The magnetization curve of the spin-(½, 5/2) Heisenberg chain with single-ion anisotropy

Each cell n ∈ ℤ has spins aₙ and bₙ of lengths ½ and 5/2 (ħ = 1), and

H = H₀ − h Sᶻ_total, with H₀ = Σₙ [aₙ·bₙ + bₙ·aₙ₊₁ + (bᶻₙ)²].

Bound M, the ground state's Sᶻ per cell, for h ≥ 0.

Bounds on energies, M and h are rounded outwards (lower ones down, upper ones up). Widths come from the printed bounds.

Let e(h) be the ground-state energy per cell. At h = 4.2, the translates of

K = 0.25 a₁·b₁ + 0.75 a₂·b₂ + b₁·a₂ + 0.75 (bᶻ₁)² + 0.25 (bᶻ₂)² − 0.5 aᶻ₁ − 3.7 aᶻ₂ − 3 bᶻ₁ − 1.2 bᶻ₂

add up to H. The lowest sectors of K begin at −5.800 for total Sᶻ = 2 (16 states), −6.190 for 3 (12), −6.227 for 4 (8) and −5.849 for 5 (4). So e(4.2) ≥ −6.227.

Below, L ≤ e comes in the same way from clusters of up to seven spins, with optimized weights. These are separate certificates, which are not printed, and L(4.2) = −6.142 improves on the bound from K. A matrix-product state with ⟨H₀⟩ ≤ ε and magnetization m (both rounded safely) gives e ≤ U = ε − hm, rounded up. Reversing all spins shows that M ≥ 0 for h > 0. A ground state at h is a trial state at h′, so (h′ − h)M ≤ U(h) − L(h′), and the best h′ on each side gives the last column. A cluster certificate proves M = 3 for h > 7.237.

h | ε | m | U | L | proved M
0 | −2.3128 | 0 | −2.3128 | −2.366 | within ±0.23
0.6 | −2.235 | 0.2584 | −2.39 | −2.446 | 0.04 to 0.50
1.2 | −1.9988 | 0.5208 | −2.6237 | −2.685 | 0.29 to 0.75
1.8 | −1.6082 | 0.7814 | −3.0147 | −3.073 | 0.54 to 1.00
2.4 | −1.0859 | 1.0306 | −3.5593 | −3.612 | 0.81 to 1.25
3 | −0.4128 | 1.2798 | −4.2522 | −4.304 | 1.06 to 1.50
3.6 | 0.4194 | 1.532 | −5.0958 | −5.152 | 1.31 to 1.75
4.2 | 1.3788 | 1.7782 | −6.0896 | −6.142 | 1.56 to 1.97
4.8 | 2.3709 | 2 | −7.2291 | −7.267 | 1.81 to 2.14
5.4 | 3.1053 | 2.141 | −8.4561 | −8.509 | 1.98 to 2.30
6 | 4.157 | 2.3255 | −9.796 | −9.833 | 2.14 to 2.48
6.6 | 5.4273 | 2.5268 | −11.2495 | −11.279 | 2.36 to 2.69
7.2 | 7.9653 | 2.8913 | −12.852 | −12.8604 | 2.62 to 2.997
7.8 | 8.75 | 3 | −14.65 | −14.65 | 3

The trial magnetization rises at every step of this grid until it saturates.

At h = 3.6, the rows 3 and 4.2 give (−4.304 + 5.0958)/0.6 ≤ M ≤ (−5.0958 + 6.142)/0.6. That interval depends on the cluster (a run of sites in the order a₁, b₁, a₂, …) as follows. The row a₁…b₂ beats the −6.227 of K on the same cluster, because K has simple weights in place of the optimal ones.

best of up to three clusters of each length, by the sum of both L | L(3) | L(4.2) | M(3.6) | width, as a part of saturation | time
b₁a₂b₂ | −4.494 | −6.31 | 1.00 to 2.03 | 34% | 0.06 s
a₁…b₂ | −4.38 | −6.207 | 1.19 to 1.86 | 22% | 0.08 s
b₁…b₃ | −4.332 | −6.168 | 1.27 to 1.79 | 17% | 0.4 s
a₁…b₃ | −4.32 | −6.148 | 1.29 to 1.76 | 16% | 1 s
first table (up to 7 spins) | −4.304 | −6.142 | 1.31 to 1.75 | 15% | 2 s

The rounded table can't prove an exactly flat plateau, but it limits how wide one can be. A state of magnetization M has ⟨H₀⟩ ≥ L + hM for every row of the first table. To be a ground state it must lie at or below every trial energy, which is possible only between the fields listed here for chosen values of M.

M | ⟨H₀⟩ ≥ | lowest h | highest h
0 | −2.366 | 0 | (−2.235 + 2.366)/0.2584 ≤ 0.51
1 | −1.212 | (−1.212 + 1.6082)/(1 − 0.7814) ≥ 1.81 | (−0.4128 + 1.212)/(1.2798 − 1) ≤ 2.86
2 | 2.333 | (2.333 − 1.3788)/(2 − 1.7782) ≥ 4.30 | (3.1053 − 2.333)/(2.141 − 2) ≤ 5.48